Which solvable potential comes closest to a Coulomb potential with delayed screening in two dimensions?

In the continuum in two dimensions, H = −½∇² + V(r) in atomic units, with V(r) = −(1/r + 0.1)e^(−0.1r). With n radial nodes, bound the levels (n = 0, m = 0), (n = 0, |m| = 1), (n = 0, |m| = 2) and (n = 2, m = 0) by pointwise comparison with solvable potentials. Errors, in brackets, are relative to the binding energy.

Bounds are rounded outwards (lower ones down, upper ones up). Errors and the gap come from the printed numbers.

Let U be V plus the centrifugal term. If U − W ≥ c everywhere, min–max puts each level above c plus W's level, and U − W ≤ c puts it below. Each c is proved in interval arithmetic, for rounded parameters. Only some of the forms tried are listed. On each side the last is the best, leaving aside any that barely improves on a simpler one. Errors are measured from the middle of the node count's interval.

For n = 0, m = 0, U = −(1/r + 0.1)e^(−0.1r) − 0.125/r², and a validated node count gives −1.99763 < E < −1.99762.
- The Coulomb form, W = ½[s(s − 1)/r² − b/r], has the level ½[−b²/(2n + 2s)²]. With s = 0.5 and b = 2: W = −0.125/r² − 1/r and U − W ≥ 0, tightest at r = 0 and ∞. Adding ½[−(2/1)²] ≈ −2.00000 gives E ≥ −2.0000 (0.12%).
- From below, the search found no gain from moving s away from 0.5 in the Coulomb form.
- Coulomb, with s = 0.5 and b = 2: W = −0.125/r² − 1/r and U − W ≤ 0.0299, tightest at r ≈ 18. Adding ½[−(2/1)²] ≈ −2.0000 gives E ≤ −1.970 (1.4%).
- From above, the search found no gain from moving s away from 0.5 in the Coulomb form.
The gap is 1.5%. This is how far the two best curves lie from U:
r | 0.054 | 0.17 | 0.42 | 0.84 | 1.5
probability inside r | 2% | 15% | 50% | 85% | 98%
Coulomb, below | 0.0003 | 0.0008 | 0.0020 | 0.0040 | 0.0068
Coulomb, above | 0.0296 | 0.0291 | 0.0279 | 0.0259 | 0.0231

For n = 0, |m| = 1, U = −(1/r + 0.1)e^(−0.1r) + 0.375/r², and a validated node count gives −0.210521 < E < −0.210520.
- Coulomb, with s = 1.5 and b = 2: W = 0.375/r² − 1/r and U − W ≥ 0, tightest at r = 0 and ∞. Adding ½[−(2/3)²] ≈ −0.2222 gives E ≥ −0.223 (5.9%).
- Kratzer, with s = 1.47 and b = 1.94: W = 0.34545/r² − 0.97/r and U − W ≥ −0.00008, tightest at r ≈ 1.5 and ∞. Adding ½[−(1.94/2.94)²] ≈ −0.21771 gives E ≥ −0.2178 (3.5%).
- The Eckart form, W = ½[s(s − 1)α²/sinh²(αr) − bα coth(αr)], has the level ½[−b²/(2n + 2s)² − α²(n + s)²] if b > 2α(n + s)². With α = 0.017, s = 1.5 and b = 2.03: W = 0.000108375/sinh²(0.017r) − 0.017255 coth(0.017r) and U − W ≥ 0.01648, tightest at r ≈ 2.0. Adding ½[−(2.03/3)² − 0.0255²] ≈ −0.22926 gives E ≥ −0.2128 (1.1%).
- Coulomb, with s = 1.5 and b = 2: W = 0.375/r² − 1/r and U − W ≤ 0.0299, tightest at r ≈ 18. Adding ½[−(2/3)²] ≈ −0.2222 gives E ≤ −0.192 (8.8%).
- Kratzer, with s = 1.55 and b = 2.15: W = 0.42625/r² − 1.075/r and U − W ≤ 0.03426, tightest at r ≈ 1.6 and 15. Adding ½[−(2.15/3.1)²] ≈ −0.24050 gives E ≤ −0.2062 (2.1%).
- The trigonometric Rosen–Morse form, W = ½[s(s − 1)α²/sin²(αr) − bα cot(αr)], has the level ½[−b²/(2n + 2s)² + α²(n + s)²] inside a wall at π/α. With α = 0.087, s = 1.51 and b = 2.03: W = 0.00291444345/sin²(0.087r) − 0.088305 cot(0.087r) and U − W ≤ 0.00764, tightest at r ≈ 2.0. Adding ½[0.13137² − (2.03/3.02)²] ≈ −0.217288 gives E ≤ −0.20964 (0.42%).

For n = 0, |m| = 2, U = −(1/r + 0.1)e^(−0.1r) + 1.875/r², and a validated node count gives −0.058489 < E < −0.058488.
- Eckart, with α = 0.035, s = 2.5 and b = 2.17: W = 0.002296875/sinh²(0.035r) − 0.037975 coth(0.035r) and U − W ≥ 0.03786, tightest at r ≈ 5.7 and ∞. Adding ½[−(2.17/5)² − 0.0875²] ≈ −0.09801 gives E ≥ −0.0602 (2.9%).
- Coulomb, with s = 2.5 and b = 2: W = 1.875/r² − 1/r and U − W ≤ 0.02985, tightest at r ≈ 18. Adding ½[−(2/5)²] ≈ −0.08000 gives E ≤ −0.0501 (14%).
- Kratzer, with s = 2.58 and b = 2.26: W = 2.0382/r² − 1.13/r and U − W ≤ 0.037832, tightest at r ≈ 11. Adding ½[−(2.26/5.16)²] ≈ −0.095915 gives E ≤ −0.05808 (0.70%).
- Trigonometric Rosen–Morse, with α = 0.034, s = 2.56 and b = 2.2: W = 0.0023083008/sin²(0.034r) − 0.0374 cot(0.034r) and U − W ≤ 0.030312, tightest at r ≈ 3.9 and 7.7. Adding ½[0.08704² − (2.2/5.12)²] ≈ −0.088528 gives E ≤ −0.05821 (0.48%).

For n = 2, m = 0, U = −(1/r + 0.1)e^(−0.1r) − 0.125/r², and a validated node count gives −0.05584 < E < −0.05583.
- Coulomb, with s = 0.5 and b = 2: W = −0.125/r² − 1/r and U − W ≥ 0, tightest at r = 0 and ∞. Adding ½[−(2/5)²] ≈ −0.08000 gives E ≥ −0.0800 (43%).
- Eckart, with α = 0.034, s = 0.5 and b = 2.17: W = −0.0001445/sinh²(0.034r) − 0.03689 coth(0.034r) and U − W ≥ 0.03688, tightest at r ≈ 5.7 and ∞. Adding ½[−(2.17/5)² − 0.085²] ≈ −0.09779 gives E ≥ −0.0610 (9.3%).
- Coulomb, with s = 0.5 and b = 2: W = −0.125/r² − 1/r and U − W ≤ 0.02985, tightest at r ≈ 18. Adding ½[−(2/5)²] ≈ −0.08000 gives E ≤ −0.0501 (10%).

By these comparisons, the step from (n = 0, |m| = 2) up to (n = 2, m = 0) is between −0.003 and 0.011, which leaves their order open.